The order of the levels of a one-electron model of Sn²⁵⁺

In the continuum in three dimensions, H = −½∇² + V(r) in atomic units, with V(r) = −(26 + 24/(1 + 5.4(e^(1.4r) − 1)))/r. The parameters are round model values. A level's label starts with its number of radial nodes plus ℓ + 1. In what order do the bound levels come, as 25 spin-½ particles fill them, and how short a proof does each step have?

Bounds are rounded outwards (lower ones down, upper ones up), and each staircase's heights away from the curve that it bounds, sometimes with an extra margin. Gaps between levels come from the printed numbers.

At a fixed energy ε, w = √r times the radial function obeys w″ = Qw in the variable ln r, with Q = (ℓ + ½)² + 2r²(V − ε). By Sturm's theorem its zeros count the sector's levels below ε, and raising Q can only remove zeros. So a staircase above Q can prove that one level is below ε, and a staircase below Q that the next is above. The table lists consecutive levels from a validated integration, with the running number of states. It then gives the gap to the next level, between the middles of their intervals and relative to the lower one's binding energy, a separating ε, and the fewest steps found for the two staircases, with at most 60 each and round radii.

level | E between | states | gap | ε | steps
1s | −1099 and −1098 | 2 | 81% | −477 | 5 + 4
2s | −210.93 and −210.92 | 4 | 3.6% | – | none found
2p | −203.25 and −203.24 | 10 | 64% | −138 | 6 + 6
3s | −73.61 and −73.60 | 12 | 4.2% | – | none found
3p | −70.49 and −70.48 | 18 | 7.5% | −67 | 50 + 37
3d | −65.17 and −65.16 | 28 | 47% | −50 | 6 + 11
4s | −34.78 and −34.77 | 30 | 3.9% | – | none found
4p | −33.41 and −33.40 | 36 | 6.8% | – | none found
4d | −31.14 and −31.13 | 46 | – | – | –
In this model the 25 particles leave three places free in 3d.

Three of these pairs of staircases are written out below. On a step of height ±k², let a be k times its length in ln r. Then y = w′/w becomes k(y + k tanh a)/(k + y tanh a) for +k², and k(y − k tan a)/(k + y tan a) for −k². A finite first step starts w at y = k, and the last step adds a zero if it's entered with y < −k. A wall is an infinitely high step, which starts w at zero or ends the count. Each row gives the radius where a step ends, its height (proved in interval arithmetic), a, the new y and the zeros so far. The proof itself uses unrounded a and y.

For 1s < −477, Q = 0.25 − 52r + 954r² − 240r/(27e^(1.4r) − 22), and a staircase above Q must give at least one zero:
r | height | a | y | zeros
0.0072 | 0.26 | – | 0.5099 | 0
0.017 | −0.4 | 0.5434 | 0.08601 | 0
0.066 | −1.08 | 1.410 | −4.179 | 0
0.135 | 7.57 | 1.969 | 3.326 | 1
∞ | wall | – | – | 1

For 2s > −477, Q = 0.25 − 52r + 954r² − 240r/(27e^(1.4r) − 22), and a staircase below Q must give at most one zero:
r | height | a | y | zeros
0.00205 | 0.05 | – | 0.2236 | 0
0.0084 | −0.5 | 0.9973 | −0.5848 | 0
0.1 | −1.78 | 3.305 | −0.8668 | 1
∞ | 1.94 | – | k ≈ 1.393 | 1

For 2p < −138, Q = 2.25 − 52r + 276r² − 240r/(27e^(1.4r) − 22), and a staircase above Q must give at least one zero:
r | height | a | y | zeros
0.035 | 2.26 | – | 1.503 | 0
0.067 | −0.55 | 0.4816 | 0.5418 | 0
0.165 | −2.09 | 1.303 | −1.998 | 0
0.22 | 0.59 | 0.2210 | −4.214 | 0
0.34 | 12.68 | 1.550 | 11.80 | 1
∞ | wall | – | – | 1

For 3s > −138, Q = 0.25 − 52r + 276r² − 240r/(27e^(1.4r) − 22), and a staircase below Q must give at most two zeros:
r | height | a | y | zeros
0.0019 | 0.06 | – | 0.2449 | 0
0.0059 | −0.32 | 0.6410 | −0.1338 | 0
0.0135 | −0.99 | 0.8236 | −1.413 | 0
0.054 | −3.58 | 2.623 | −0.2337 | 1
0.27 | −4.93 | 3.574 | −1.321 | 2
∞ | 2.6 | – | k ≈ 1.612 | 2

For 3d < −50, Q = 6.25 − 52r + 100r² − 240r/(27e^(1.4r) − 22), and a staircase above Q must give at least one zero:
r | height | a | y | zeros
0.078 | 6.26 | – | 2.502 | 0
0.125 | 0.5 | 0.3335 | 1.277 | 0
0.175 | −1.63 | 0.4296 | 0.4744 | 0
0.37 | −3.1 | 1.318 | −3.106 | 0
0.57 | 5.5 | 1.013 | 81.79 | 1
∞ | wall | – | – | 1

For 4s > −50, Q = 0.25 − 52r + 100r² − 240r/(27e^(1.4r) − 22), and a staircase below Q must give at most three zeros:
r | height | a | y | zeros
0.00145 | 0.1 | – | 0.3162 | 0
0.0035 | −0.1 | 0.2787 | 0.1755 | 0
0.0066 | −0.4 | 0.4012 | −0.08297 | 0
0.011 | −0.8 | 0.4569 | −0.5476 | 0
0.02 | −1.6 | 0.7562 | −2.942 | 0
0.057 | −4.3 | 2.172 | 0.02682 | 1
0.089 | −6.1 | 1.101 | −4.731 | 1
0.46 | −10.3 | 5.272 | 0.1181 | 3
0.58 | −6.3 | 0.5818 | −1.487 | 3
0.72 | 0.1 | 0.06838 | −2.158 | 3
∞ | 11.3 | – | k ≈ 3.362 | 3